Building the Kantorovich potential of five atoms on 12 sites of a square lattice

A finite lattice model has five atoms, at most one per site. The sites are A (3,0), B (4,0), C (0,1), D (2,1), E (3,1), F (4,1), G (0,2), H (1,2), J (2,2), K (3,2), L (4,2), M (3,3):

        A B
  C   D E F
  G H J K L
        M

The soft-core pair energy 100/(1 + r⁶/27) is rounded to w = 96, 77, 30, 18, 5, 4, 3, 1, 1, 1, 0 at squared distances r² = 1, 2, 4, 5, 8, 9, 10, 13, 16, 17, 20. The mean occupations are ρ = A 0.5, B 0.4, C 0.15, D 0.4, E 0.35, F 0.65, G 0.6, H 0.15, J 0.5, K 0.4, L 0.65, M 0.25. A plan is a mixture of configurations (lists of occupied sites) with these means, and V is the least mean repulsion of any plan. No quantum state with these occupations has less.

The pair energies are
   B C  D  E  F  G  H  J  K  L  M
A 96 3 77 96 77  1  5 18 30 18  4
B    1 18 77 96  0  1  5 18 30  3
C      30  4  1 96 77 18  3  1  1
D         96 30 18 77 96 77 18 18
E            96  3 18 77 96 77 30
F                1  3 18 77 96 18
G                  96 30  4  1  3
H                     96 30  4 18
J                        96 30 77
K                           96 96
L                              77

Given any potential u on the sites, call a configuration's repulsion minus its sum of u its net energy. If c is the lowest of the 792 net energies, averaging gives V ≥ c + Σ u_i ρ_i. Start from the Hartree potential Σ_{j≠i} w_ij ρ_j, rounded: u = A 188, B 175, C 96, D 221, E 319, F 230, G 56, H 178, J 200, K 278, L 192, M 164. The lowest is BEHKM, with c = 387 − 175 − 319 − 178 − 278 − 164 = −727, so V ≥ −727 + 965.25 = 238.25.

If every lowest configuration has at most k atoms in a set S, but ρ(S) > k, raising u on S by δ gains δ(ρ(S) − k), until a fuller configuration ties. Each step scans many sets for an S with a large gain. It lists the configurations that are lowest, then one that ties with them soonest and its present net energy.
1. S = GJL has ρ = 1.75 but gets none from BEHKM. BEHKL has 1 there, at 447 − 175 − 319 − 178 − 278 − 192 = −695, so δ = 32. Now u = (188, 175, 96, 221, 319, 230, 88, 178, 232, 278, 224, 164), c = −727, V ≥ 294.25.
2. S = FGJK has ρ = 2.15 but gets 1 from BEHKL, BEHKM. DEFGM has 2 there, at 313 − 221 − 319 − 230 − 88 − 164 = −709, so δ = 18. Now u = (188, 175, 96, 221, 319, 248, 106, 178, 250, 296, 224, 164), c = −745, V ≥ 314.95.
3. S = FL has ρ = 1.3 but gets at most 1 from BEHKL, BEHKM, DEFGM. ACFJL has 2 there, at 280 − 188 − 96 − 248 − 250 − 224 = −726, so δ = 19. Now u = (188, 175, 96, 221, 319, 267, 106, 178, 250, 296, 243, 164), c = −764, V ≥ 320.65.
4. S = ABDEFJKLM has ρ = 4.1 but gets 4 from ACFJL, AFGJL, BEHKL, DEFGM. BDFJL has 5 there, at 437 − 175 − 221 − 267 − 250 − 243 = −719, so δ = 45. Now u = (233, 220, 96, 266, 364, 312, 106, 178, 295, 341, 288, 209), c = −944, V ≥ 325.15.
5. S = ADK has ρ = 1.3 but gets 1 from ACFJL, AFGJL, BDFJL, BEHKL, DEFGM. BDGKL has 2 there, at 280 − 220 − 266 − 106 − 341 − 288 = −941, so δ = 3. Now u = (236, 220, 96, 269, 364, 312, 106, 178, 295, 344, 288, 209), c = −947, V ≥ 326.05.
6. S = ABCFGHKM has ρ = 3.1 but gets at most 3 from ACFJL, AFGJL, BDFJL, BDGKL, BEHKL, DEFGM. ACFJK has 4 there, at 341 − 236 − 96 − 312 − 295 − 344 = −942, so δ = 5. Now u = (241, 225, 101, 269, 364, 317, 111, 183, 295, 349, 288, 214), c = −962, V ≥ 326.55.
7. S = ABCDEGHJ has ρ = 3.05 but gets 3 from ACFJK, ACFJL, AFGJL, BDGKL, BEHKL, DEFGM. BCEJL has 4 there, at 320 − 225 − 101 − 364 − 295 − 288 = −953, so δ = 9. Now u = (250, 234, 110, 278, 373, 317, 120, 192, 304, 349, 288, 214), c = −989, V ≥ 327.
8. S = ABDFH has ρ = 2.1 but gets at most 2 from ACFJK, ACFJL, AFGJL, BCEJL, BDGKL, BEGJL, BEHKL, DEFGM. AFHJL has 3 there, at 365 − 250 − 317 − 192 − 304 − 288 = −986, so δ = 3. Now u = (253, 237, 110, 281, 373, 320, 120, 195, 304, 349, 288, 214), c = −995, V ≥ 327.3.
9. S = ABM has ρ = 1.15 but gets 1 from ACFJK, ACFJL, AFGJL, AFHJL, BDGKL, BEHKL, DEFGM. ABHKL has 2 there, at 328 − 253 − 237 − 195 − 349 − 288 = −994, so δ = 1. Now u = (254, 238, 110, 281, 373, 320, 120, 195, 304, 349, 288, 215), c = −996, V ≥ 327.45.
10. S = BCGHJM has ρ = 2.05 but gets 2 from ABHKL, ABJKL, ACFJK, ACFJL, AFGJL, AFHJL, BDGKL, BEHKL, DEFGM. BCEJL has 3 there, at 320 − 238 − 110 − 373 − 304 − 288 = −993, so δ = 3. Now u = (254, 241, 113, 281, 373, 320, 123, 198, 307, 349, 288, 218), c = −1002, V ≥ 327.6.
11. S = BF has ρ = 1.05 but gets 1 from ABHKL, ABJKL, ACFJK, ACFJL, AFGJL, AFHJL, BCEJL, BDGKL, BEGJL, BEHKL, DEFGM. BDFJL has 2 there, at 437 − 241 − 281 − 320 − 307 − 288 = −1000, so δ = 2. Now u = (254, 243, 113, 281, 373, 322, 123, 198, 307, 349, 288, 218), c = −1004, V ≥ 327.7.

The lowest configurations can now be mixed into ρ, and such a plan attains the bound:
probability | configuration | repulsion | sum of u
0.25 | DEFGM | 96 + 30 + 18 + 18 + 96 + 3 + 30 + 1 + 18 + 3 = 313 | 1317
0.2 | AFGJL | 77 + 1 + 18 + 18 + 1 + 18 + 96 + 30 + 1 + 30 = 290 | 1294
0.1 | ABHKL | 96 + 5 + 30 + 18 + 1 + 18 + 30 + 30 + 4 + 96 = 328 | 1332
0.1 | ACFJK | 3 + 77 + 18 + 30 + 1 + 18 + 3 + 18 + 77 + 96 = 341 | 1345
0.1 | BDGKL | 18 + 0 + 18 + 30 + 18 + 77 + 18 + 4 + 1 + 96 = 280 | 1284
0.05 | ABJKL | 96 + 18 + 30 + 18 + 5 + 18 + 30 + 96 + 30 + 96 = 437 | 1441
0.05 | ACFJL | 3 + 77 + 18 + 18 + 1 + 18 + 1 + 18 + 96 + 30 = 280 | 1284
0.05 | BDFJL | 18 + 96 + 5 + 30 + 30 + 96 + 18 + 18 + 96 + 30 = 437 | 1441
0.05 | BEGJL | 77 + 0 + 5 + 30 + 3 + 77 + 77 + 30 + 1 + 30 = 330 | 1334
0.05 | BEHKL | 77 + 1 + 18 + 30 + 18 + 96 + 77 + 30 + 4 + 96 = 447 | 1451
Hence V = 0.25·313 + 0.2·290 + 0.1·328 + 0.1·341 + 0.1·280 + 0.05·437 + 0.05·280 + 0.05·437 + 0.05·330 + 0.05·447 = 327.7, which is 155.18 below the mean field, Σ_{i<j} w_ij ρ_i ρ_j ≈ 482.88. Relative to that 155.18, the gap was 58% initially, 4.5% after step 3, 0.74% after step 6, 0.16% after step 9 and 0.064% after step 10.

Since c doesn't depend on ρ, the same u is a tangent bound for every other density:
charge moved | tangent bound | exact | an optimal plan
0.05 from C to K | 327.7 + 0.05·236 = 339.5 | 339.5 | 0.25 AFGJL + 0.25 DEFGM + 0.1 ABJKL + 0.1 ACFJK + 0.1 BDGKL + 0.1 BEHKL + 0.05 ABHKL + 0.05 BDFJL
0.1 from H to F | 327.7 + 0.1·124 = 340.1 | 347.05 | 0.25 DEFGM + 0.15 ABJKL + 0.15 ACFJL + 0.15 AFGJL + 0.1 BDFGK + 0.1 BEGKL + 0.05 AFHKL + 0.05 BDFJL
0.4 from D to B | 327.7 − 0.4·38 = 312.5 | 333.35 | 0.2 ABGKL + 0.2 AFGJL + 0.15 BEFHM + 0.1 ABJKL + 0.1 BCFJL + 0.1 BEFGM + 0.05 BCFJK + 0.05 BEFGK + 0.05 BEGJL
0.4 from L to J | 327.7 + 0.4·19 = 335.3 | 347.45 | 0.2 AFGJK + 0.2 BDGJL + 0.1 ACFJK + 0.1 AEFHJ + 0.1 BDFJM + 0.1 DEFGM + 0.05 ABGJK + 0.05 AEHJL + 0.05 BEGJK + 0.05 CEFJM